How much do the electrons of Tb²⁵⁺ repel?

Tb²⁵⁺ (zirconium-like terbium) has 40 electrons and a fixed nucleus, with H = Σᵢ(−½∇ᵢ² − 65/rᵢ) + W (continuum, nonrelativistic, atomic units), where W sums 1/rᵢⱼ over 780 pairs. Bound ⟨W⟩ and ⟨Σ1/rᵢ⟩ in an exact ground state, of energy E.

Bounds are rounded outwards (lower ones down, upper ones up). The gap and percentages come from the printed numbers.

The Hartree–Fock determinant [Kr] 4d⁴ ⁵D gives E ≤ −10943. So for any number t, a lower bound L on H + tW gives, in the ground state, t⟨W⟩ ≥ L − E ≥ L + 10943. Smearing the 40 electrons to Gaussians of width s lowers their repulsion, and their difference from a screening charge (charges q shaped like exp(−r²/a²)) has a positive Coulomb energy. Dropping that square gives Onsager's inequality W ≥ Σᵢu(rᵢ) − D, with u(r) = maxₛ[Σq erf(r/√(a² + s²))/r − 1/(√(2π)s)] and D = ΣΣqq′/√(π(a² + a′²)). That leaves independent electrons, whose lowest levels we add up. At t = 0, (q, a) = (1.7, 0.023), (5.7, 0.064), (16.6, 0.17), (15.9, 0.44) gives D ≤ 2993.32 (the unrounded sum of self-energies near 50.1, 203, 647, 229 and cross terms near 161, 186, 69.2, 588, 230, 631). At a few radii, with one term for each Gaussian and the smeared electron's self-energy last, adding the terms as rounded:

r | best s | u(r) | screened charge 65 − ru
0.01 | 0.016 | 66 + 97 + 110 + 41 − 25 = 289 | 62.1
0.02 | 0.018 | 57 + 94 + 109 + 41 − 22 = 279 | 59.4
0.05 | 0.027 | 32.4 + 78.8 + 105.8 + 40.5 − 14.8 = 242.7 | 52.9
0.1 | 0.042 | 16.9 + 53.3 + 96.4 + 39.9 − 9.5 = 197.0 | 45.3
0.2 | 0.070 | 8.5 + 28.4 + 72.7 + 37.7 − 5.7 = 141.6 | 36.7
0.5 | 0.17 | 3.40 + 11.40 + 33.09 + 27.54 − 2.35 = 73.08 | 28.5
1 | 0.40 | 1.70 + 5.70 + 16.58 + 15.62 − 1.00 = 38.60 | 26.4

Lower bounds on the filled levels of −½∇² − 65/r + u are 1s² −1838.83, 2s² −323.41, 2p⁶ −310.80, 3s² −95.94, 3p⁶ −90.14, 3d¹⁰ −79.09, 4s² −39.94, 4p⁶ −37.49, 4d⁴ −33.03, so E ≥ −8149.84 − 2993.32 ≥ −11144. That gap, 201 or 1.8% of the upper bound's size, gets divided by t, so t can't be small, while a large t distorts the atom.

The ground state's kinetic energy is |E| (virial theorem), so rescaling it gives the sharper 2|E| − t⟨W⟩ ≤ 2√(|E||L|). As |E| − √(|E||L|) grows with |E| here, 10943 may stand for |E|. The table shows both versions.

t | L | ⟨W⟩, plain | ⟨W⟩, rescaled
−1 | −14260 | ≤ 3317 | ≤ 3098
−0.95 | −14086 | ≤ 3309 | ≤ 3100
−0.7 | −13244 | ≤ 3288 | ≤ 3131
−0.5 | −12604 | ≤ 3322 | ≤ 3205
−0.3 | −11996 | ≤ 3510 | ≤ 3430
−0.15 | −11561 | ≤ 4120 | ≤ 4064
0.15 | −10746 | ≥ 1313 | ≥ 1319
0.3 | −10367 | ≥ 1920 | ≥ 1945
0.5 | −9894 | ≥ 2098 | ≥ 2150
0.7 | −9464 | ≥ 2112 | ≥ 2189
1 | −8918 | ≥ 2025 | ≥ 2128
1.5 | −8269 | ≥ 1782 | ≥ 1907

At t = −1, the repulsion is gone, and L = −65²(2/2 + 8/8 + 18/18 + 12/32). Hence ⟨W⟩ ≤ 2(10943 − √(10943 × 14260))/(−1) ≤ 3098.

At t = 0.7, with u and D multiplied by 1.7, (q, a) = (2, 0.025), (6.9, 0.077), (18.2, 0.24), (11.2, 0.88) gives 1.7D ≤ 3777.96 (the unrounded sum of self-energies near 109, 419, 936, 96.7 and cross terms near 327, 289, 48.8, 956, 168, 429) and, per electron, the lower bounds 1s² −1715.24, 2s² −235.53, 2p⁶ −217.36, 3s² −38.67, 3p⁶ −31.56, 3d¹⁰ −18.17, 4s² −5.18, 4p⁶ −3.21, 5s² −0.51, 4d² −0.38, so H + tW ≥ −5685.50 − 3777.96 ≥ −9464. Hence ⟨W⟩ ≥ 2(10943 − √(10943 × 9464))/0.7 ≥ 2189.

So 2189 ≤ ⟨W⟩ ≤ 3098, around the determinant's 2868. The width is 32% of that value and 4.5 times the energy gap, and rescaling removed 23% of the plain interval. The virial theorem also gives 65⟨Σ1/rᵢ⟩ = ⟨W⟩ + 2|E|, so ⟨Σ1/rᵢ⟩ is between (2189 + 21886)/65 ≥ 370 and (3098 + 22288)/65 ≤ 391. The determinant has 2 × 64.5 + 2 × 15.0 + 6 × 15.0 + 2 × 5.7 + 6 × 5.7 + 10 × 5.6 + 2 × 2.7 + 6 × 2.6 + 4 × 2.5 ≈ 382, subshell by subshell. The ratio of repulsion to nuclear attraction, ⟨W⟩/(⟨W⟩ + 2|E|), lies between 0.089 and 0.124.